A strict-correlation bound on the ground state of three electrons hopping on 9 sites of a square lattice

A finite lattice model has three spin-polarized electrons, at most one per site. The sites are A (2,0), B (0,1), C (1,1), D (2,1), E (3,1), F (4,1), G (2,2), H (3,2), J (2,3):

      A
  B C D E F
      G H
      J

The Coulomb pair energy 36/r is rounded to w = 36, 25, 18, 16, 13, 12, 11, 9 at squared distances r² = 1, 2, 4, 5, 8, 9, 10, 16. A trap 7r² around D gives the rounded site energies v = A 7, B 28, C 7, D 0, E 7, F 28, G 7, H 14, J 28. With n_i counting the particles on site i, the Hamiltonian is Ĥ = T + Σ v_i n_i + W, where W is the total repulsion and T hops with amplitude −t = −2 along the bonds AD, BC, CD, DE, DG, EF, EH, GH, GJ. E₀ is its lowest eigenvalue.

Bounds are rounded outwards (lower ones down, upper ones up). Gaps come from the printed numbers.

The pair energies are
   B  C  D  E  F  G  H  J
A 16 25 36 25 16 18 16 12
B    36 18 12  9 16 11 13
C       36 18 12 25 16 16
D          36 18 36 25 18
E             36 25 36 16
F                16 25 13
G                   36 36
H                      25

Upper bounds. Without hopping, the best configuration (list of occupied sites) is ACH, with repulsion 25 + 16 + 16 = 57 and site energy 28, so E₀ ≤ 85. A trial vector from diagonalizing 84 states gives E₀ ≤ 82.250, with ⟨n⟩ = A 0.98, B 0.08, C 0.90, D 0.04, E 0.12, F 0.004, G 0.13, H 0.74, J 0.004. Gaps are relative to the 2.750 that hopping gains.

Lower bounds. For any potential u, Ĥ = (T + Σ (v_i + u_i) n_i) + (W − Σ u_i n_i). The first part describes free fermions, and is at least the sum of its lowest filled levels, which are rounded down here. The second is classical, and is at least its minimum over the 84 configurations.
1. Take u = 0. The filled levels sum to −1.879 + 6.226 + 6.811 = 11.158. The classical minimum is 35, at BFJ. So E₀ ≥ 46.158 (gap 1312%).
2. Take u = −v, which leaves bare hopping. The filled levels sum to −4.948 − 2.505 − 2.000 = −9.453. The classical minimum is 57 + 28 = 85, at ACH. So E₀ ≥ 75.547 (gap 244%).
3. Take the mean field of the trial occupations, Σ_{j≠i} w_ij ⟨n_j⟩, rounded and shifted: u = (2, 20, 5, 56, 32, 12, 32, 0, 12). The filled levels sum to 8.912 + 11.801 + 13.679 = 34.392. The classical minimum is 45 − 88 = −43, at BDF. So E₀ ≥ −8.608 (gap 3304%).
4. Maximize over u, which is Kohn–Sham theory with the strictly correlated functional, and round: u = (18.3, 1, 18.3, 32.6, 19.3, 0, 19, 9, 1). The filled levels sum to 20.929 + 23.796 + 24.961 = 69.686. The classical minimum is 57 − 45.6 = 11.4, at ACH (tied with AEG, BDF, BDH, CEG and CEJ). So E₀ ≥ 81.086 (gap 42%).

Before u is rounded, mixtures of the free ground states and of the classical minima share one density, A 0.72, B 0.13, C 0.77, D 0.13, E 0.25, F 0.06, G 0.23, H 0.69, J 0.02 (uncertified). The gap of 1.164 has two sources: the trial vector lies 0.463 above step 4's sum of levels and 0.701 above its classical minimum. Eight of the vector's likeliest configurations are
configuration | repulsion W | Σu | W − Σu above its minimum | probability
ACH | 25 + 16 + 16 = 57 | 45.6 | 0 | 0.661
ACG | 25 + 18 + 25 = 68 | 55.6 | 1 | 0.110
ACE | 25 + 25 + 18 = 68 | 55.9 | 0.7 | 0.104
ABH | 16 + 16 + 11 = 43 | 28.3 | 3.3 | 0.050
ABG | 16 + 18 + 16 = 50 | 38.3 | 0.3 | 0.016
CDH | 36 + 16 + 25 = 77 | 59.9 | 5.7 | 0.015
ADH | 36 + 16 + 25 = 77 | 59.9 | 5.7 | 0.013
ABE | 16 + 25 + 12 = 53 | 38.6 | 3 | 0.0090

Changing the hopping, with u optimized anew and each gap relative to that hopping's gain:
t | E₀ ≥, with u = 0 | E₀ ≥, best u | E₀ ≤ | gap
1 | 48.2 | 83.892 | 84.239 | 46%
2 | 46.1 | 81.086 | 82.250 | 42%
8 | 25.2 | 55.64 | 61.24 | 24%
20 | −26.7 | 0.12 | 6.95 | 8.8%
80 | −306.4 | −282.33 | −275.54 | 1.9%